Consistent marginals for the spin-(1, ½) XXZ chain with rhombic anisotropy and off-diagonal exchange

Each cell n ∈ ℤ has spins aₙ and bₙ of lengths 1 and ½ (ħ = 1), and

H = Σₙ [aˣₙbˣₙ + aʸₙbʸₙ + bˣₙaˣₙ₊₁ + bʸₙaʸₙ₊₁ + 2 (aᶻₙbᶻₙ + bᶻₙaᶻₙ₊₁) − 0.5 [(aˣₙ)² − (aʸₙ)²] + 0.25 (aᶻₙbˣₙ + aˣₙbᶻₙ + bᶻₙaˣₙ₊₁ + bˣₙaᶻₙ₊₁)].

Bound the ground-state energy per cell, e, by requiring a cluster's density matrix to look translation invariant.

Gaps and percentages come from the printed, rounded numbers, unless stated otherwise.

On the consecutive sites a₁, b₁, a₂, b₂, a₃ (written a₁…a₃), sharing each term equally among its copies gives

K = (1/2) (aˣ₁bˣ₁ + aʸ₁bʸ₁ + aˣ₂bˣ₂ + aʸ₂bʸ₂ + bˣ₁aˣ₂ + bʸ₁aʸ₂ + bˣ₂aˣ₃ + bʸ₂aʸ₃) + aᶻ₁bᶻ₁ + aᶻ₂bᶻ₂ + bᶻ₁aᶻ₂ + bᶻ₂aᶻ₃ − (1/6) [(aˣ₁)² − (aʸ₁)² + (aˣ₂)² − (aʸ₂)² + (aˣ₃)² − (aʸ₃)²] + (1/8) (aᶻ₁bˣ₁ + aˣ₁bᶻ₁ + aᶻ₂bˣ₂ + aˣ₂bᶻ₂ + bᶻ₁aˣ₂ + bˣ₁aᶻ₂ + bᶻ₂aˣ₃ + bˣ₂aᶻ₃),

whose translates add up to H. The lowest of the 108 levels of K is −2.4102. So e ≥ −2.4102 (bounds are verified and rounded outwards). Averaged over translations, the true state has the same reduced density matrix (marginal) on a₁b₁a₂ and a₂b₂a₃, and minimizing ⟨K⟩ under that condition raises the bound to −2.3782. To see what matters, each row below requires one more operator to have the same mean on all its copies in the cluster. Each was picked for its gain and simplicity, from up to 13 tried at that step.

operator | copies' means in the previous optimal density matrix | e ≥ | part of the full gain so far | lost if only this row is dropped (from unrounded values)
(aˣₙ)² − (aʸₙ)² | 0.42, 0.20, 0.42 | −2.3978 | 39% | 39%
aᶻₙbᶻₙ(aˣₙ₊₁)² | −0.274, −0.248 | −2.3940 | 51% | 1%
aˣₙbˣₙ | −0.205, −0.156 | −2.3883 | 68% | 33%
aᶻₙbˣₙ + aˣₙbᶻₙ | −0.177, −0.144 | −2.3875 | 71% | 16%
(aᶻₙ)² | 0.930, 0.908, 0.917 | −2.3854 | 78% | 12%
bᶻₙaˣₙ₊₁ + bˣₙaᶻₙ₊₁ | −0.140, −0.190 | −2.3826 | 86% | 9%
aᶻₙbᶻₙ | −0.401, −0.396 | −2.38161 | 89% | 3%

The multipliers of these conditions add terms that cancel between translates. Rounded, they give the certificate

K′ = 0.5 (aˣ₁bˣ₁ + aʸ₁bʸ₁) + 0.5 (aˣ₂bˣ₂ + aʸ₂bʸ₂) + 0.5 (bˣ₁aˣ₂ + bʸ₁aʸ₂) + 0.5 (bˣ₂aˣ₃ + bʸ₂aʸ₃) + 0.58 aᶻ₁bᶻ₁ + 1.42 aᶻ₂bᶻ₂ + bᶻ₁aᶻ₂ + bᶻ₂aᶻ₃ − 0.06 [(aˣ₁)² − (aʸ₁)²] − 0.38 [(aˣ₂)² − (aʸ₂)²] − 0.06 [(aˣ₃)² − (aʸ₃)²] − 0.02 (aᶻ₁bˣ₁ + aˣ₁bᶻ₁) + 0.27 (aᶻ₂bˣ₂ + aˣ₂bᶻ₂) + 0.22 (bᶻ₁aˣ₂ + bˣ₁aᶻ₂) + 0.03 (bᶻ₂aˣ₃ + bˣ₂aᶻ₃) − 0.24 aᶻ₁bᶻ₁(aˣ₂)² + 0.24 aᶻ₂bᶻ₂(aˣ₃)² − 0.4 aˣ₁bˣ₁ + 0.4 aˣ₂bˣ₂ + 0.14 (aᶻ₁)² − 0.24 (aᶻ₂)² + 0.1 (aᶻ₃)².

The lowest of the 108 levels of K′ is −2.38163. So e ≥ −2.3817. The last row's −2.38161 uses the multipliers before rounding, and the full −2.3782 uses all the conditions, in separate certificates.

Matrix-product states of bond dimension χ give e ≤ −2.350 (χ = 2), −2.3546 (χ = 4) and −2.3548 (χ = 8 to 32). The best product state found has −2.1320, so the correlation energy is about 0.2228. The table's three lower bounds impose no condition, equal means for the terms of H, and equal marginals. The gap from the third to −2.3548 is given relative to the correlation energy.

best cluster tried of each length | states | no condition | terms of H | marginals | gap | time
a₁b₁a₂ | 18 | −2.428 | −2.428 | −2.428 | 33% | 0.03 s
a₁…b₂ | 36 | −2.549 | −2.425 | −2.422 | 30% | 0.03 s
a₁…a₃ | 108 | −2.4102 | −2.382 | −2.3782 | 11% | 0.2 s
a₁…b₃ | 216 | −2.427 | −2.368 | −2.3634 | 3.9% | 1 s

Hence −2.3634 ≤ e ≤ −2.3548. The lower bound comes from the marginals on a₁…b₃, by a separate certificate that is not printed. On a₁…b₃, operators outside H close 35% of the gap left at −2.368.

uncertified mean (a selection) | optimum on 5 spins | on 6 | trial state
aˣₙbˣₙ + aʸₙbʸₙ | −0.279 | −0.265 | −0.254
bˣₙaˣₙ₊₁ + bʸₙaʸₙ₊₁ | −0.279 | −0.267 | −0.254
aᶻₙbᶻₙ | −0.398 | −0.402 | −0.408
bᶻₙaᶻₙ₊₁ | −0.398 | −0.403 | −0.408
(aˣₙ)² − (aʸₙ)² | 0.307 | 0.280 | 0.255
aᶻₙbˣₙ + aˣₙbᶻₙ | −0.149 | −0.161 | −0.173
bᶻₙaˣₙ₊₁ + bˣₙaᶻₙ₊₁ | −0.149 | −0.161 | −0.173
aᶻₙbᶻₙ(aˣₙ₊₁)² | −0.264 | −0.262 | −0.262

The optimum has entropy under 0.01 bits on a₁…a₃ but 1.33 on a₁b₁a₂, a drop that no translation-invariant state can have. On a₁…b₃ the drop is 0.35 bits.

With coefficient g on O = aᶻₙbˣₙ + aˣₙbᶻₙ + bᶻₙaˣₙ₊₁ + bˣₙaᶻₙ₊₁, equal marginals within a₁…a₃ and freshly optimized trial states with χ ≤ 16 give:

g | e ≥ | e ≤ | product state | gap | ⟨O⟩ at the optimum | in the trial state
0.125 | −2.350 | −2.321 | −2.080 | 12% | −0.156 | −0.188
0.25 | −2.3782 | −2.3548 | −2.1320 | 11% | −0.299 | −0.345
0.375 | −2.424 | −2.405 | −2.207 | 9.6% | −0.422 | −0.467
0.5 | −2.483 | −2.470 | −2.298 | 7.6% | −0.524 | −0.559
0.75 | −2.6337 | −2.6276 | −2.5051 | 5.0% | −0.672 | −0.690